A band-filling lower bound for the attractive Hubbard model on the honeycomb lattice at n = 2/3

Spin-½ electrons move on an infinite two-dimensional lattice with sites A and B in each cell. Each cell's bonds, with the far end's cell offset in brackets, are A–B, B–A(1,0), B–A(0,1). Each site has three bonds.

  H = −Σ_bonds t T_ij + Σ_sites U d_i,

with T_ij = Σ_σ (c†_iσ c_jσ + h.c.), n_i = n_i↑ + n_i↓ and d_i = n_i↑ n_i↓. Here t = 1 and U = −4. There are n = 2/3 electrons per site, or 4/3 per cell, and e is the ground-state energy per site. How well does Pauli's principle for the Hubbard operators bound e?

Bounds are rounded outwards (lower ones down, upper ones up). Gaps and percentages come from the printed numbers.

All sites are equivalent, so a ground state averaged over lattice symmetries and spin rotations has ⟨n_iσ⟩ = 1/3. Split c_σ into ξ_σ = c_σ(1 − n_−σ) and η_σ = c_σ n_−σ. Their mean anticommutators are 2/3 and 1/3, with no cross term. On a site Σ_σ η†η = 2d and ξ†η = 0, so for any μ and λ, H − μN is a quadratic form in (ξ, η). Each level ε of the hopping matrix gives it the block [[ε − μ, ε − λ], [ε − λ, ε − μ − 2]]. Since 0 ≤ A†A ≤ {A, A†} for any sum A of these operators, the matching block of occupations lies between 0 and diag(2/3, 1/3). Its least energy f is the sum of the negative eigenvalues of that diagonal matrix times the form's block. They solve E² − τE + D = 0, with τ the product's trace and D its determinant. With both spins,
  e ≥ (2/3)μ + 2 avg f(ε),
where avg is the mean over the levels.

At wave vector k the levels solve ε² − 3 − 2 cos k₁ − 2 cos k₂ − 2 cos(k₁ − k₂) = 0. Let w sum the products of t over the walks of j steps from A to each site. By j:
    1: 1 on B(−1,0), B(0,−1), B. Σw² = 3.
    2: 3 on A; 1 on A(−1,0), A(−1,1), A(0,−1), A(0,1), A(1,−1), A(1,0). Σw² = 15.
    3: 5 on B(−1,0), B(0,−1), B; 2 on B(−1,−1), B(−1,1), B(1,−1); 1 on B(−2,0), B(−2,1), B(0,−2), B(0,1), B(1,−2), B(1,0). Σw² = 93.
    4: 15 on A; 8 on A(−1,0), A(−1,1), A(0,−1), A(0,1), A(1,−1), A(1,0); 2 on A(−2,1), A(−1,−1), A(−1,2), A(1,−2), A(1,1), A(2,−1); 1 on A(−2,0), A(−2,2), A(0,−2), A(0,2), A(2,−2), A(2,0). Σw² = 639.
    5: 31 on 3 sites; 18 on 3 sites; 11 on 6 sites; 3 on 6 sites; 2 on 3 sites; 1 on 6 sites. Σw² = 4653.
    6: 93 on A; 60 on 6 sites; 24 on 6 sites; 15 on 6 sites; 3 on 12 sites; 1 on 6 sites. Σw² = 35169.
The moment M_j = avg ε^j is (−1)^j w at the start, and M_2j = Σw². So M_2 = 3, M_4 = 15, M_6 = 93 and M_8 = 639, and odd ones vanish.

A site's |t| add up to 3, so x = ε/3 lies in [−1, 1], and any polynomial p(x) ≤ f there gives a bound. It suffices that p ≤ 0, p ≤ τ and p² − τp + D ≥ 0, which exact root isolation confirms. The mean of x^j is M_j/3^j.
  μ = −1.6, λ = −0.3: τ = ε + 14/15, D = (2/15)ε − 73/450, p = −1.116x² + 1.004x − 0.226, and −16/15 + 2(−0.226 − 1.116 × 1/3) gives e ≥ −2.2627.
  μ = −2.1, λ = −0.9: τ = ε + 43/30, D = (4/45)ε − 2/15, p = −0.175x⁴ + 0.569x³ − 0.722x² + 0.428x − 0.101, and −1.4 + 2(−0.101 − 0.722 × 1/3 − 0.175 × 5/27) gives e ≥ −2.1482.
  μ = −2, λ = −0.8: τ = ε + 4/3, D = (4/45)ε − 32/225, p = 0.421x⁶ − 0.446x⁵ − 0.518x⁴ + 0.998x³ − 0.745x² + 0.39x − 0.101, and −4/3 + 2(−0.101 − 0.745 × 1/3 − 0.518 × 5/27 + 0.421 × 31/243) gives e ≥ −2.1165.
For the last, with each entry rounded from its exact value:
ε | τ | D | roots | f | p
−3 | −1.667 | −0.409 | −1.884, 0.217 | −1.884 | −1.885
−2.25 | −0.917 | −0.342 | −1.201, 0.285 | −1.201 | −1.217
−1.5 | −0.167 | −0.276 | −0.615, 0.448 | −0.615 | −0.619
−0.75 | 0.583 | −0.209 | −0.251, 0.834 | −0.251 | −0.262
0 | 1.333 | −0.142 | −0.099, 1.433 | −0.099 | −0.101
0.75 | 2.083 | −0.076 | −0.036, 2.119 | −0.036 | −0.037
1.5 | 2.833 | −0.009 | −0.003, 2.836 | −0.003 | −0.007
2.25 | 3.583 | 0.058 | 0.016, 3.567 | 0 | −0.001
3 | 4.333 | 0.124 | 0.029, 4.304 | 0 | −0.001

Upper bounds come from trial states. Uncorrelated sites, filled at random so as to minimize just the on-site terms, have energy −4/3. A BCS state (on-site pair amplitudes up to 0.34) gives e ≤ −1.9181. Separate strips holding 11/12 of the bonds, in matrix-product states of bond dimension 120, give e ≤ −1.9216. A gap is the distance from a lower bound to −1.9216, relative to the energy −4/3 + 1.9216 ≈ 0.5883 gained over the uncorrelated sites.

Higher degrees use longer walks:
highest degree allowed | μ | λ | lower bound | gap | seconds
2 | −1.6 | −0.3 | −2.2627 | 58% | 0.3
4 | −2.1 | −0.9 | −2.1482 | 39% | 0.2
6 | −2 | −0.8 | −2.1165 | 33% | 0.2
8 | −1.97 | −0.78 | −2.1046 | 31% | 0.3
12 | −1.94 | −0.77 | −2.1018 | 31% | 0.3
16 | −1.94 | −0.78 | −2.1015 | 31% | 0.5
24 | −1.95 | −0.78 | −2.1013 | 31% | 0.8

Bounding the two parts of H separately gives −1.3157 for the free band (at degree 24) and −4/3 for the on-site term, or −2.6491 together, a gap of 124%. The table's last row closes 75% of that. With λ = μ, so that no multiple of ξ†η = 0 is added to H − μ Σ c†c, degree 24 gives −2.4303 in place of −2.1013.

Anderson's bound instead spreads one cell of H − μN over equivalent terms of an operator h on the sites A01 B01 A02 B10 A11 B11, numbered from 1, and takes its lowest level over all particle numbers. Sites are named by position, so B10 is site B of cell (1,0). The best weights, at μ = −2.62, round to
  h = −1.82(T_12 + T_23 + T_45 + T_56)/4 − 1.18 T_25 − 1.07(d_1 + d_3 + d_4 + d_6)/4 − 6.93(d_2 + d_5)/2 + 0.65(n_1 + n_3 + n_4 + n_6)/4 + 4.59(n_2 + n_5)/2.
With 0, 1, 2, … electrons the lowest levels are about 0.00, −0.16, −0.74, −0.76, −0.903, −0.82, −0.887, −0.79, −0.854, −0.35, −0.16, 1.88, 2.48. The proved minimum gives e ≥ [−0.9035 − 2.62 × 4/3]/2 ≥ −2.1985. Keeping more decimals of the minimum gives −2.1984.
Below, U varies, and new upper bounds are from mean-field states.
U | separate parts | degree 24 | cluster | upper bound
−1 | −1.6490 | −1.4612 | −1.7024 | −1.4189
−2 | −1.9823 | −1.6504 | −1.8450 | −1.5475
−4 | −2.6491 | −2.1013 | −2.1984 | −1.9216
−8 | −3.9823 | −3.1686 | −3.1564 | −2.9887
−16 | −6.6490 | −5.6053 | −5.5689 | −5.4980
The cluster beats the degree-24 bound at U = −8 and −16.

Result: −2.1013 ≤ e ≤ −1.9216, a gap of 31%. The lower bound comes from band filling at degree 24, by a separate certificate that is not shown.